Quantum Max Cut on an elongated pentagonal bipyramid

On 12 qubits, hᵢⱼ = (1 − SWAPᵢⱼ)/2 projects on a singlet. Bound the top eigenvalue λ of Σ hᵢⱼ over the 25 edges 1–2, 1–5, 1–6, 1–11, 2–3, 2–7, 2–11, 3–4, 3–8, 3–11, 4–5, 4–9, 4–11, 5–10, 5–11, 6–7, 6–10, 6–12, 7–8, 7–12, 8–9, 8–12, 9–10, 9–12, 10–12.

Bounds are rounded outwards (lower ones down, upper ones up). Percentages come from the printed bounds, and the share of λ that the matching achieves is rounded down.

Any state's score bounds λ from below. A maximum cut, {1,2,4,8,10,12} | {3,5,6,7,9,11}, misses 1–2, 3–11, 5–11, 6–7, 8–12, 10–12, and scores 19/2 as a product state. Singlets on the matching 1–11, 2–7, 3–8, 4–9, 5–10, 6–12 leave 1/4 on the other edges, and score 6 + 19/4 = 10.75.

From above, a star of d edges has Σh ≤ (d+1)/2, so the positive parts of 2⟨h⟩ − 1 form a fractional matching. Its dual, yᵢ + yⱼ ≥ 1 with y = 1/2 on every vertex, gives λ ≤ (25 + 6)/2 = 15.5.

Squares of Hermitian operators are nonnegative, and expand by h² = h and {hᵢⱼ, hᵢₖ} = (hᵢⱼ + hᵢₖ − hⱼₖ)/2. Images are under the 20 symmetries generated by (1 2)(3 5)(6 7)(8 10), (1 5 4 3 2)(6 10 9 8 7) and (1 6)(2 7)(3 8)(4 9)(5 10)(11 12).
  (5 − 2(h₁,₂ + h₁,₅ + h₁,₆) − 3h₁,₁₁)² = 25 − 9(h₁,₂ + h₁,₅ + h₁,₆) − 12h₁,₁₁ − 2(h₂,₅ + h₂,₆ + h₅,₆) − 3(h₂,₁₁ + h₅,₁₁ + h₆,₁₁), weight 1, 10 images
The weighted sum is ≥ 0, with constant 10×25 = 250. Dropping non-edges, each coefficient of −h should reach 18:
  10 edges like 1–2: 2×9 = 18
  1–6, 2–7, 3–8, 4–9, 5–10: 2×9 = 18
  10 edges like 1–11: 12 + 2×3 = 18
So λ ≤ 250/18 < 13.8889.

Diagonalization certifies 12.7311 ≤ λ ≤ 12.7312. Measured from the lower end, the stars are 22% off and these squares 9.1%. At level k of a hierarchy, a semidefinite program finds the best sum of squares of degree-k polynomials in Paulis or swaps:
  Pauli level 1 (8 moments): λ ≤ 17.1042, 34% off
  swap level 1 (107 moments): λ ≤ 13.0416, 2.4% off
  Pauli level 2 (107 moments, 0.1 s): λ ≤ 12.9126, 1.4% off

Uncertified ⟨h⟩ at swap level 1 (in brackets, the top eigenstate), for one edge of each symmetry class: 0.53 (0.50) on 1–2, 0.68 (0.73) on 1–6, 0.44 (0.41) on 1–11.

Total spin 6 scores 0. For each lower total spin S, the top eigenvalue, and its bound from swap level 1 with ⟨hS²⟩ = S(S+1)⟨h⟩ imposed:
  S = 5, irrep [11,1], dimension 12 − 1 = 11: x/2 ≈ 3.309, where x² − 11x + 29 = 0; bound 3.602
  S = 4, irrep [10,2], dimension 66 − 12 = 54: 6.272; bound 6.840
  S = 3, irrep [9,3], dimension 220 − 66 = 154: 8.844; bound 9.362
  S = 2, irrep [8,4], dimension 495 − 220 = 275: 10.684; bound 11.219
  S = 1, irrep [7,5], dimension 792 − 495 = 297: 12.139; bound 12.443
  S = 0, irrep [6,6], dimension 924 − 792 = 132: 12.731; bound 13.042
Only S = 0 has a bound reaching λ.

By the printed squares alone, the matching achieves 10.75/13.8889 ≥ 77.3% of λ.